27 particles with the Riesz repulsion 1/r² in a periodic 3D cell

27 identical classical particles lie in a periodic cell of volume 27, which is a cube. They and their images interact by v(r) = 1/r², in a uniform neutralizing background. Enclose e₀, the least value of the energy per particle e.

Bounds are rounded outwards (lower ones down, upper ones up). Gaps come from the printed bounds.

The edges are 3, 3, 3, and the wave exp(2πik·x) with indices (n₁ n₂ n₃) has k² = q/9, where q = n₁² + n₂² + n₃². Take Ewald's split v = s + w with s = ∫ exp(−τr²) dτ over τ > π, and let a hat denote the Fourier transform. Then e = b + ½ Σ s(r) + ½ Σ m ŵ(k). The first sum is over a particle's partners and images, averaged over particles, and the second over k ≠ 0, with m = |Σ exp(2πik·x)|²/729. The constant is b = [−ŝ(0) − w(0)]/2 = −4.71239. Both sums are nonnegative, so e₀ ≥ −4.713.

A Bravais lattice fits if its reciprocal basis has integer indices with determinant ±27. The best found are:
basis | q | first three r (partners) | ½ Σ s | ½ Σ m ŵ | e, at most
(0 3 0) (3 1 0) (1 −1 −3) | 9, 10, 11 | 1 (2), 1.054 (2), 1.144 (2) | 0.10640 | 0.09588 | −4.5101
(3 0 0) (1 −3 0) (1 −1 −3) | 9, 10, 11 | 1 (2), 1.054 (2), 1.077 (2) | 0.10925 | 0.09722 | −4.5059
(0 3 0) (3 −1 0) (1 0 3) | 9, 10, 10 | 1 (2), 1.054 (2), 1.06 (2) | 0.1128 | 0.1012 | −4.4983
(2 −1 −2) (2 2 1) (1 −3 1) | 9, 9, 11 | 1 (2), 1.054 (4), 1.202 (4) | 0.1148 | 0.1045 | −4.4930
The best of 304 numerical descents is lower by 0.0073. A particle's nearest partners average 0.074 at 0.97, 0.15 at 1.00, 9.19 at 1.02–1.21, 1.78 at 1.23–1.29, 1.19 at 1.30–1.32 and 0.15 at 1.36, and its verified energy gives e₀ ≤ −4.5174.

Following Delsarte and Yudin, move a function g(x) = Σ g_k cos(2πk·x)/27 from the first sum to the second. Both stay nonnegative if g lies below s summed over images and g_k ≥ −ŵ(k), and the bound rises by [g₀ − g(0)]/2. Linear programs find g, and Taylor bounds on boxes prove the inequality. Gaps are relative to the 0.195 between b and the upper bound. Unused waves have g_k = 0, so their ½ Σ m ŵ is dropped, which is listed for the best trial on the same scale. The relaxed (dual) optimum can give an unused wave an impossible m ≤ −0.002, and the first with k² < 5.5 is named.
q up to | waves | lower bound | gap | dropped | violated | seconds
3 | 26 | −4.693 | 90% | 47% | m(2 0 0) = −0.71 | 0.2
6 | 80 | −4.632 | 59% | 47% | m(2 2 0) = −0.15 | 0.2
10 | 146 | −4.627 | 56% | 14% | m(4 0 0) = −0.065 | 0.4
21 | 436 | −4.5442 | 14% | under 0.1% | m(4 3 0) = −0.084 | 0.5
32 | 750 | −4.5417 | 12% | under 0.1% | m(5 3 2) = −0.0089 | 1.6
43 | 1212 | −4.5417 | 12% | under 0.1% | m(6 3 0) = −0.0084 | 1.8
So −4.5417 ≤ e₀ ≤ −4.5174.

Some waves of the best certificate, with m averaged over those related by symmetry (uncertified; 0 means zero within the solvers' tolerance):
indices | number | q | k | ŵ | ŵ + g_k | m, relaxed | m, trial
(1 0 0) | 6 | 1 | 0.333 | 3.80 | 3.96 | 0 | 1×10⁻⁵
(1 1 0) | 12 | 2 | 0.471 | 1.58 | 1.66 | 0 | 7×10⁻⁶
(1 1 1) | 8 | 3 | 0.577 | 0.804 | 0.823 | 0 | 2×10⁻⁵
(2 0 0) | 6 | 4 | 0.667 | 0.446 | 0.435 | 0 | 0.0003
(2 1 0) | 24 | 5 | 0.745 | 0.260 | 0.227 | 0 | 7×10⁻⁵
(2 1 1) | 24 | 6 | 0.816 | 0.157 | 0.118 | 0 | 0.00032
(2 2 0) | 12 | 8 | 0.943 | 0.0604 | 0.019 | 0 | 0.0010
(2 2 1) | 24 | 9 | 1.000 | 0.0383 | 0.0078 | 0 | 0.0090
(3 0 0) | 6 | 9 | 1.000 | 0.0383 | 0.0039 | 0 | 0.021
(3 1 0) | 24 | 10 | 1.054 | 0.0245 | 0 | 0.037 | 0.19
(3 1 1) | 24 | 11 | 1.106 | 0.0159 | 0 | 0.22 | 0.049
(2 2 2) | 8 | 12 | 1.155 | 0.0103 | 0 | 0.38 | 0.12
(3 2 0) | 24 | 13 | 1.202 | 0.00677 | 0 | 0.12 | 0.052
(3 2 1) | 48 | 14 | 1.247 | 0.00446 | 0 | 0.014 | 0.080
Over all waves, and from unrounded values, the trial's ½ Σ (ŵ + g_k) m is 20% of the gap, with 3% from (2 2 1), and its pairs' s − g is the rest.

The infinite fcc crystal has e = −4.5372. That lies within the enclosure, so no frustration is proved.